Building the Kantorovich potential of four electrons on 8 sites of a square lattice

A finite lattice model has four electrons, at most one per site. The sites are A (2,0), B (3,0), C (4,0), D (1,1), E (2,1), F (4,1), G (0,2), H (2,2):

      A B C
    D E   F
  G   H

The Coulomb pair energy 60/r is rounded to w = 60, 42, 30, 27, 21, 20, 19, 17, 15, 13 at squared distances r² = 1, 2, 4, 5, 8, 9, 10, 13, 17, 20. The mean occupations are ρ = A 0.3, B 0.45, C 0.6, D 0.55, E 0.35, F 0.2, G 0.7, H 0.85. A plan is a mixture of configurations (lists of occupied sites) with these means, and V is the least mean repulsion of any plan. No quantum state with these occupations has less.

The pair energies are
   B  C  D  E  F  G  H
A 60 30 42 60 27 21 30
B    60 27 42 42 17 27
C       19 27 60 13 21
D          60 20 42 42
E             30 27 60
F                15 27
G                   30

Given any potential u on the sites, call a configuration's repulsion minus its sum of u its net energy. If c is the lowest of the 70 net energies, averaging gives V ≥ c + Σ u_i ρ_i. Start from the Hartree potential Σ_{j≠i} w_ij ρ_j, rounded: u = A 135, B 127, C 95, D 126, E 162, F 118, G 83, H 104. The lowest is AEFG, with c = 180 − 135 − 162 − 118 − 83 = −318, so V ≥ −318 + 450.75 = 132.75.

If every lowest configuration has at most k electrons in a set S, but ρ(S) > k, raising u on S by δ gains δ(ρ(S) − k), until a fuller configuration ties. Each step scans many sets for an S with a large gain. It lists the configurations that are lowest, then one that ties with them soonest and its present net energy.
1. S = CDGH has ρ = 2.7 but gets 1 from AEFG. CDEG has 3 there, at 188 − 95 − 126 − 162 − 83 = −278, so δ = 40/2 = 20. Now u = (135, 127, 115, 146, 162, 118, 103, 124), c = −338, V ≥ 166.75.
2. S = BDGH has ρ = 2.55 but gets at most 2 from AEFG, CDEG. BDFG has 3 there, at 163 − 127 − 146 − 118 − 103 = −331, so δ = 7. Now u = (135, 134, 115, 153, 162, 118, 110, 131), c = −352, V ≥ 170.6.
3. S = BCGH has ρ = 2.6 but gets 2 from BDFG, CDEG. ACGH has 3 there, at 145 − 135 − 115 − 110 − 131 = −346, so δ = 6. Now u = (135, 140, 121, 153, 162, 118, 116, 137), c = −364, V ≥ 174.2.
4. S = BCEH has ρ = 2.25 but gets at most 2 from ACGH, BDFG, CDEG. CEGH has 3 there, at 178 − 121 − 162 − 116 − 137 = −358, so δ = 6. Now u = (135, 146, 127, 153, 168, 118, 116, 143), c = −376, V ≥ 175.7.
5. S = ABDEGH has ρ = 3.2 but gets 3 from ACGH, CDEG, CEGH. BDGH has 4 there, at 185 − 146 − 153 − 116 − 143 = −373, so δ = 3. Now u = (138, 149, 127, 156, 171, 118, 119, 146), c = −385, V ≥ 176.3.
6. S = ABCDEFH has ρ = 3.3 but gets 3 from ACGH, BDGH, CDEG, CEGH. BDFH has 4 there, at 185 − 149 − 156 − 118 − 146 = −384, so δ = 1. Now u = (139, 150, 128, 157, 172, 119, 119, 147), c = −388, V ≥ 176.6.
7. S = BC has ρ = 1.05 but gets 1 from ACGH, BDFH, BDGH, CDEG, CEGH. BCDH has 2 there, at 196 − 150 − 128 − 157 − 147 = −386, so δ = 2. Now u = (139, 152, 130, 157, 172, 119, 119, 147), c = −390, V ≥ 176.7.
8. S = ABE has ρ = 1.1 but gets 1 from ACGH, BCDH, BDFH, BDGH, CDEG, CEGH. BEFG has 2 there, at 173 − 152 − 172 − 119 − 119 = −389, so δ = 1. Now u = (140, 153, 130, 157, 173, 119, 119, 147), c = −391, V ≥ 176.8.
9. S = ADEH has ρ = 2.05 but gets at most 2 from ACGH, BCDH, BDFH, BDGH, BEFG, CDEG, CEGH. ACDH has 3 there, at 184 − 140 − 130 − 157 − 147 = −390, so δ = 1. Now u = (141, 153, 130, 158, 174, 119, 119, 148), c = −393, V ≥ 176.85.
10. S = ABE has ρ = 1.1 but gets 1 from ACDH, ACGH, BCDH, BDFH, BDGH, CDEG, CEGH. BEFG has 2 there, at 173 − 153 − 174 − 119 − 119 = −392, so δ = 1. Now u = (142, 154, 130, 158, 175, 119, 119, 148), c = −394, V ≥ 176.95.

The lowest configurations can now be mixed into ρ, and such a plan attains the bound:
probability | configuration | repulsion | sum of u
0.2 | BDGH | 27 + 17 + 27 + 42 + 42 + 30 = 185 | 579
0.2 | CEGH | 27 + 13 + 21 + 27 + 60 + 30 = 178 | 572
0.15 | ACDH | 30 + 42 + 30 + 19 + 21 + 42 = 184 | 578
0.15 | ACGH | 30 + 21 + 30 + 13 + 21 + 30 = 145 | 539
0.1 | BDFH | 27 + 42 + 27 + 20 + 42 + 27 = 185 | 579
0.1 | BEFG | 42 + 42 + 17 + 30 + 27 + 15 = 173 | 567
0.05 | BCDH | 60 + 27 + 27 + 19 + 21 + 42 = 196 | 590
0.05 | CDEG | 19 + 27 + 13 + 60 + 42 + 27 = 188 | 582
Hence V = 0.2·185 + 0.2·178 + 0.15·184 + 0.15·145 + 0.1·185 + 0.1·173 + 0.05·196 + 0.05·188 = 176.95, which is 48.39 below the mean field, Σ_{i<j} w_ij ρ_i ρ_j = 225.34. Relative to that 48.39, the gap was 91% initially, 13% after step 2, 1.3% after step 5, 0.31% after step 8 and 0.21% after step 9.

An error in the potential leaves the bound valid, at this price:
change | a lowest configuration | change in c | change in Σ u_i ρ_i | loss
u_H + 5 | ACDH | −5 | 4.25 | 0.75
u_H − 5 | BEFG | 0 | −4.25 | 4.25
u_C + 5 | ACDH | −5 | 3 | 2
u_C − 5 | BDFH | 0 | −3 | 3
u_B + 5 | BCDH | −5 | 2.25 | 2.75
u_B − 5 | ACDH | 0 | −2.25 | 2.25
u_A + 5 | ACDH | −5 | 1.5 | 3.5
u_A − 5 | BCDH | 0 | −1.5 | 1.5